Exactly solvable pieces for the spin-1/2 Heisenberg model on the kagome lattice with bonds across the hexagons, J = (1, 1)

Spins 1/2 sit on the infinite kagome lattice with bonds across the hexagons. Its 2D cell has three sites (A1 to A3), and A2(0,1) is A2 shifted by (0,1) cells. Each cell's nine bonds form two symmetry classes:
class 1, J₁ = 1: A1–A2, A1–A2(0,1), A1–A3, A1–A3(−1,1), A2–A3, A2–A3(−1,0) (making a connected net)
class 2, J₂ = 1: A1–A1(1,0), A2–A2(1,−1), A3–A3(0,1) (diameters of the hexagons, making chains)
H = Σ J Sᵢ·Sⱼ counts each bond once, with ħ = 1. Bound the ground-state energy per site, e.

Decimal bounds are rounded outwards (lower ones down, upper ones up). Gaps and percentages come from the printed numbers.

Let cₖ be the mean of ⟨S·S⟩ over class k. The classes have 2 and 1 bonds per site, so e = 2c₁ + c₂. An operator inequality on a small piece, averaged over its symmetry copies, constrains c₁ and c₂ in any state. Minimizing e under such constraints gives a lower bound. A piece's sites are numbered as listed, and a sum of spins shares its letter with its quantum number.

Single bonds allow −3/4 ≤ c₁, c₂ ≤ 1/4, so e ≥ −9/4, with the optimum c = (−3/4, −3/4).

Stars.
(a) On the six-arm star {A1, A2, A3, A1(1,0), A1(−1,0), A2(0,1), A3(−1,1)}, K = S₂+…+S₇ and T = S₁+K give S₁·K = (1/2)T(T+1) − (1/2)K(K+1) − 3/8, with minimum −2 at (K, T) = (3, 5/2) (next −3/2 at (2, 3/2), then −1 at (1, 1/2)). Its bonds 1–2, 1–3, 1–6, 1–7 (class 1) and 1–4, 1–5 (class 2) give 4c₁ + 2c₂ ≥ −2, which the last optimum's −9/2 violates.
By (a), e = (1/2)(4c₁ + 2c₂) ≥ −1, now at c = (−1/4, −1/2).

Simplices.
(b) On the triangle {A1, A2, A3}, T = S₁+S₂+S₃ gives S₁·S₂ + S₁·S₃ + S₂·S₃ = (1/2)T(T+1) − 9/8, with minimum −3/4 at T = 1/2 (next 3/4 at 3/2). Its three bonds of class 1 give 3c₁ ≥ −3/4, which the last optimum's −3/4 just meets.
They gain nothing, as c = (−1/4, −1/2) still satisfies the one inequality kept for these pieces.

Complete multipartite pieces.
(c) On the complete bipartite graph of 2 + 3 sites {A1, A2(1,0), A3, A1(1,0), A2(0,1)}, K = S₁+S₂, L = S₃+S₄+S₅ and T = K+L give K·L = (1/2)T(T+1) − (1/2)L(L+1) − (1/2)K(K+1), with minimum −5/2 at (K, L, T) = (1, 3/2, 1/2) (next −1 at (1, 1/2, 1/2) and (1, 3/2, 3/2)). Its bonds 1–3, 1–5, 2–3, 2–4 (class 1) and 1–4, 2–5 (class 2) give 4c₁ + 2c₂ ≥ −5/2, which the last optimum's −2 satisfies.
They gain nothing, as c = (−1/4, −1/2) still satisfies all 3 inequalities kept for these pieces. The others are 2c₁ + 2c₂ ≥ −2, from equal weights on the square {A1, A2(1,0), A1(1,0), A2(0,1)} (opposite corners first); and 3c₁ + c₂ ≥ −2, from equal weights on the square {A1, A2(1,0), A3, A1(1,0)} (opposite corners first).

Pieces with weighted inner bonds.
(d) On the 5-site piece {A1, A1(1,0), A1(−1,0), A2, A3}, K = S₄+S₅, L = S₂+S₃+K and T = S₁+L give 2S₁·L + S₄·S₅ = T(T+1) − L(L+1) + (1/2)K(K+1) − 3/2, with minimum −11/4 at (K, L, T) = (0, 1, 1/2) and (1, 2, 3/2) (next −7/4 at (1, 1, 1/2)). Its bonds 1–4, 1–5, 4–5 (class 1) and 1–2, 1–3 (class 2), counted with their weights, give 5c₁ + 4c₂ ≥ −11/4, which the last optimum's −13/4 violates.
(e) On the 7-site piece {A1, A1(1,0), A1(−1,0), A2, A3, A2(0,1), A3(−1,1)}, K = S₄+S₅, L = S₆+S₇, M = S₂+S₃+K+L and T = S₁+M give 2S₁·M + S₆·S₇ + S₄·S₅ = T(T+1) − M(M+1) + (1/2)L(L+1) + (1/2)K(K+1) − 9/4, with minimum −7/2 at (K, L, M, T) = (0, 0, 1, 1/2), (0, 1, 2, 3/2) and (1, 1, 3, 5/2) (next −5/2 at (0, 1, 1, 1/2) and (1, 1, 2, 3/2)), up to swapping like groups of sites. Its bonds 1–4, 1–5, 1–6, 1–7, 4–5, 6–7 (class 1) and 1–2, 1–3 (class 2), counted with their weights, give 10c₁ + 4c₂ ≥ −7/2, which the last optimum's −9/2 violates.
By (d) and (e), e = (1/10)(5c₁ + 4c₂) + (3/20)(10c₁ + 4c₂) ≥ −11/40 − 21/40 = −4/5, now at c = (−3/20, −1/2).

Trial states give upper bounds.
Point the spins in a plane, with A1 at 0°, A2 at 120°, A3 at 240°, and turn them by 240° and 120° per cell along the two axes. Then c₁ = (1/4)cos 120° and c₂ = (1/4)cos 120°, so e ≤ −3/8 = −0.375.
Or isolate the square {A1, A2(1,0), A3, A2(0,1)} and the bond {A1(0,1), A3(0,1)}, repeated by (1,0) and (1,−2). Rotation-averaged ground states make all other bonds vanish. On {A1, A2(1,0), A3, A2(0,1)}, K = S₁+S₂, L = S₃+S₄ and T = K+L give K·L = (1/2)T(T+1) − (1/2)L(L+1) − (1/2)K(K+1), with minimum −2 at (K, L, T) = (1, 1, 0). So e ≤ (−2 − 3/4)/6 = −11/24 < −0.4583.

Each row keeps the pieces above it, except in the last column. Gaps run from the exact fractions above to the −11/24 of the product of pieces, relative to its magnitude.
pieces added | inequalities kept for these pieces (the strongest for each left side) | e ≥ | gap | e ≥ from these and single bonds
single bonds | 4 | −2.2500 | 391% | −2.2500
stars | 6 | −1.0000 | 118% | −1.0000
simplices | 1 | −1.0000 | 118% | −1.2500
complete multipartite pieces | 3 | −1.0000 | 118% | −1.2500
pieces with weighted inner bonds | 8 | −0.8000 | 75% | −0.8000
The last column also rests on:
  for simplices, e = c₂ + (2/3)(3c₁) ≥ −3/4 − 1/2 = −5/4
  for complete multipartite pieces, e = (1/2)(4c₁ + 2c₂) ≥ −5/4
Of the inequalities kept in all rows together, eleven aren't printed above, as no bound in the table needs them.

So −0.8000 ≤ e ≤ −0.4583. With e ≤ −11/24, single bonds and the lettered inequalities force −0.250 ≤ c₁ ≤ 0.146; c₂ ≤ 0.042.

Varying J₂ alone also uses:
  2c₂ ≥ −1, from equal weights on the two-arm star {A1, A1(1,0), A1(−1,0)}
The bound is then a broken line:
J₂ | optimal c | e ≥
0 to 4/5 | (−1/4, −1/4) | −1/2 − (1/4)J₂
4/5 to 2 | (−3/20, −1/2) | −3/10 − (1/2)J₂